Bound states of a waveguide dead end with one lead

A B ·
C D →

The lettered columns are 2 and 3 wide, and the rows, from the top, 2 and 1 high. The arrow continues its row or column to infinity. With hard walls, bound the eigenvalues λₙ of −∇² below the continuum.

Bounds are rounded outwards (lower ones down, upper ones up). Gaps and binding energies come from the printed numbers.

The lead is 1 wide, so the continuum's edge is π² = 9.869604. Cutting off the lead and separating these pieces, with Neumann conditions on all sides that aren't entirely wall, can only lower any level that lies below the edge:

piece | size | hard on | levels/π²
ABCD | 5×3 | left, bottom, top | (1/10)² + (1/3)² = 109/900; (3/10)² + (1/3)² = 181/900; (1/2)² + (1/3)² = 13/36; (1/10)² + (2/3)² = 409/900; (3/10)² + (2/3)² = 481/900; (7/10)² + (1/3)² = 541/900; (1/2)² + (2/3)² = 25/36; (9/10)² + (1/3)² = 829/900; (7/10)² + (2/3)² = 841/900; too high: (1/10)² + 1 = 101/100

With nine values below 1, at most nine levels lie there. Hard walls around ABCD (5×3, with 34/225, 61/225, 106/225, 109/225, 136/225, 169/225 and 181/225) prove at least seven.

Cut each lead off. A hard wall at the cut raises the levels. A Robin wall with the coefficient κ = √(t − ε), where t is that lead's threshold, can only lower any level that lies below the energy ε. With ε at the edge, finite elements (Lehmann–Goerisch from below, Ritz from above) bracket the count:

lead kept, in widths | Robin levels ≥ | hard levels ≤ | count | time
0 | 1.480, 2.628, 4.499, 4.764, 5.814, 7.053, 7.732, 9.695, 10.28 | 1.492, 2.676, 4.650, 4.782, 5.966, 7.414, 7.940, 10.27 | 7 to 8 | 0.5 s
1/2 | 1.486, 2.654, 4.585, 4.770, 5.892, 7.231, 7.784, 9.768, 10.28 | 1.488, 2.658, 4.599, 4.773, 5.911, 7.296, 7.828, 10.19 | 7 to 8 | 0.5 s
3/2 | 1.486, 2.655, 4.592, 4.771, 5.901, 7.262, 7.802, 9.792, 10.28 | 1.487, 2.656, 4.593, 4.772, 5.903, 7.265, 7.806, 9.969 | 7 to 8 | 0.5 s

Putting ε at each level gives the lower bounds below, and trial tails that decay at the rate κ give the upper ones. Binding is the edge minus the upper bound.

n | κ | lower | upper | binding/edge | gap/binding
1 | 2.895 | 1.48681 | 1.48682 | 84.9% | 0.00012%
2 | 2.685 | 2.65590 | 2.65591 | 73.1% | 0.00014%
3 | 2.297 | 4.59208 | 4.59209 | 53.5% | 0.00019%
4 | 2.257 | 4.77127 | 4.77128 | 51.7% | 0.00020%
5 | 1.991 | 5.90187 | 5.90188 | 40.2% | 0.00025%
6 | 1.614 | 7.26338 | 7.26345 | 26.4% | 0.0027%
7 | 1.437 | 7.80388 | 7.80390 | 20.9% | 0.00097%
8 | 0.1997 | 9.829635 | 9.829684 | 0.40% | 0.12%

So exactly eight levels lie below the edge, and the hard walls miss one. The maps give the trial probabilities in percent (uncertified), with the sign of ψ, or ± where both signs matter.

n = 1, with under 1% in the lead:
24 56
 6 14

n = 2, with under 1% in the lead:
+38 ±42
 +9 −11

n = 3, with under 1% in the lead:
±26 ±52
 +8 ±14

n = 4, with under 1% in the lead:
±19 ±41
+11 +29

n = 5, with 1% in the lead:
±27 ±32
+19 −21

n = 6, with 2% in the lead:
±35 ±38
 ±5 ±20

n = 7, with 1% in the lead:
±18 ±43
±17 ±21

n = 8, with 49% in the lead:
±14 ±16
 ±2 ±19